An organic radical with 7 nuclei, in a field

An electron spin 1/2 has H = 50 Sᶻ + Σ A S·I (model values, MHz) with 1 × ¹H (I = 1/2, A = 40), 4 × ¹⁹F (I = 1/2, A = 15) and 2 × ¹H (I = 1/2, A = 2). Bound the lowest energy E at M = Sᶻ + Σ Iᶻ = −2, 0 and 2.

Bounds are rounded outwards (lower ones down, upper ones up), and the pieces' minima and the coefficients in Hψ/ψ are rounded down. Gains and percentages come from the printed bounds.

A star of bonds has no sign problem, so by Perron–Frobenius each group's total spin K is maximal in the lowest state, K = (1/2, 2, 1). Give each a piece A S·K + βSᶻ − μm, with m = Sᶻ + Kᶻ. These sum to H − μM if Σβ = 50 + 2μ, and then E ≥ μM + the sum of their minima. Their lower Breit–Rabi levels are −A/4 − μm − ½√(A²(K+½)² + 2Aβm + β²), or AK/2 ± β/2 − μm in the stretched states m = ±(K+½). With μ = 0, β = (40, 8, 2) gives E ≥ −38.285 − 25.141 − 2.562 = −65.988 at every M.

Barta's bound is E ≥ min Hψ/ψ for any ψ > 0, with the off-diagonal elements made negative. View a group as 2K qubits with n up, and take ψ = Π zⁿ. To the diagonal energy, flip-flops add −Σ|A|z(2K − n)/2 with the electron up, and −Σ|A|n/(2z) with it down.

M = −2. The basis state Sᶻ = −1/2, Kᶻ = (1/2, −1, −1) gives E ≤ −(50 + 40×1/2 − 15×1 − 2×1)/2 = −26.5. With μ = −6 the minima are:
  A = 40, β = 12.2, at m = 0: −10 − ½√(40² + 12.2²) ≥ −30.910
  A = 15, β = 29.4, at m = −3/2: −3.75 − 9 − ½√(37.5² − 1323 + 29.4²) ≥ −28.142
  A = 2, β = −3.6, at m = −3/2 (stretched): 1 + 1.8 − 9 ≥ −6.200
So E ≥ −30.910 − 28.142 − 6.200 + 12 = −53.252. With z = (1.45, 0.723, 0.0593), Hψ/ψ is at least:
  electron up, Σn = 1: −51.809 + 49n₁ + 12.922n₂ + 1.059n₃, least at (0, 0, 1): −50.75
  electron down, Σn = 2: 1 − 33.794n₁ − 17.874n₂ − 17.864n₃, least at (1, 1, 0): −50.668
So E ≥ −50.75 by Barta. Diagonalizing 8 states certifies [−41.4787, −41.4786], with ⟨Kᶻ⟩ ≈ (0.20, −0.95, −1.00).

M = 0. The basis state Sᶻ = −1/2, Kᶻ = (1/2, 1, −1) gives E ≤ −(50 + 40×1/2 + 15×1 − 2×1)/2 = −41.5. With μ = −3 the minima are:
  A = 40, β = 27, at m = 0: −10 − ½√(40² + 27²) ≥ −34.130
  A = 15, β = 17, at m = 1/2: −3.75 + 1.5 − ½√(37.5² + 255 + 17²) ≥ −24.331
  A = 2, β = 0, at m = −3/2 (stretched): 1 + 0 − 4.5 ≥ −3.500
So E ≥ −34.130 − 24.331 − 3.500 = −61.961. With z = (1.7, 1.7, 1), Hψ/ψ is at least:
  electron up, Σn = 3: −88 + 54n₁ + 20.25n₂ + 2n₃, least at (0, 1, 2): −63.75
  electron down, Σn = 4: 1 − 31.765n₁ − 11.912n₂ − 2n₃, least at (1, 3, 0): −66.501
So E ≥ −66.501 by Barta. Diagonalizing 12 states certifies [−51.7824, −51.7823], with ⟨Kᶻ⟩ ≈ (0.38, 0.99, −0.99).

M = 2. The basis state Sᶻ = −1/2, Kᶻ = (1/2, 2, 0) gives E ≤ −(50 + 40×1/2 + 15×2)/2 = −50. With μ = −0.8 the minima are:
  A = 40, β = 38.4, at m = 0: −10 − ½√(40² + 38.4²) ≥ −37.725
  A = 15, β = 6, at m = 3/2: −3.75 + 1.2 − ½√(37.5² + 270 + 6²) ≥ −23.240
  A = 2, β = 4, at m = 1/2: −0.5 + 0.4 − ½√(3² + 8 + 4²) ≥ −2.973
So E ≥ −37.725 − 23.240 − 2.973 − 1.6 = −65.538. With z = (2.5, 5, 44), Hψ/ψ is at least:
  electron up, Σn = 5: −289 + 70n₁ + 45n₂ + 45n₃, least at (0, 4, 1): −64
  electron down, Σn = 6: 1 − 28n₁ − 9n₂ − 1.023n₃, least at (1, 4, 1): −64.023
So E ≥ −64.023 by Barta. Diagonalizing 8 states certifies [−56.9065, −56.9064], with ⟨Kᶻ⟩ ≈ (0.45, 1.97, 0.005).

Each bound's distance from the upper end of E's enclosure, relative to that end's gain below the basis state. The last two bounds optimize a log ψ that is quadratic in the n's:
M | gain | pieces | Barta | quadratic, lower | quadratic, upper
−2 | 14.9786 | 79% | 62% | −41.4787 (<0.01%) | −41.4786 (<0.01%)
0 | 10.2823 | 99.0% | 143% | −51.94 (1.5%) | −51.7800 (0.022%)
2 | 6.9064 | 125% | 103% | −56.9065 (<0.01%) | −56.9064 (<0.01%)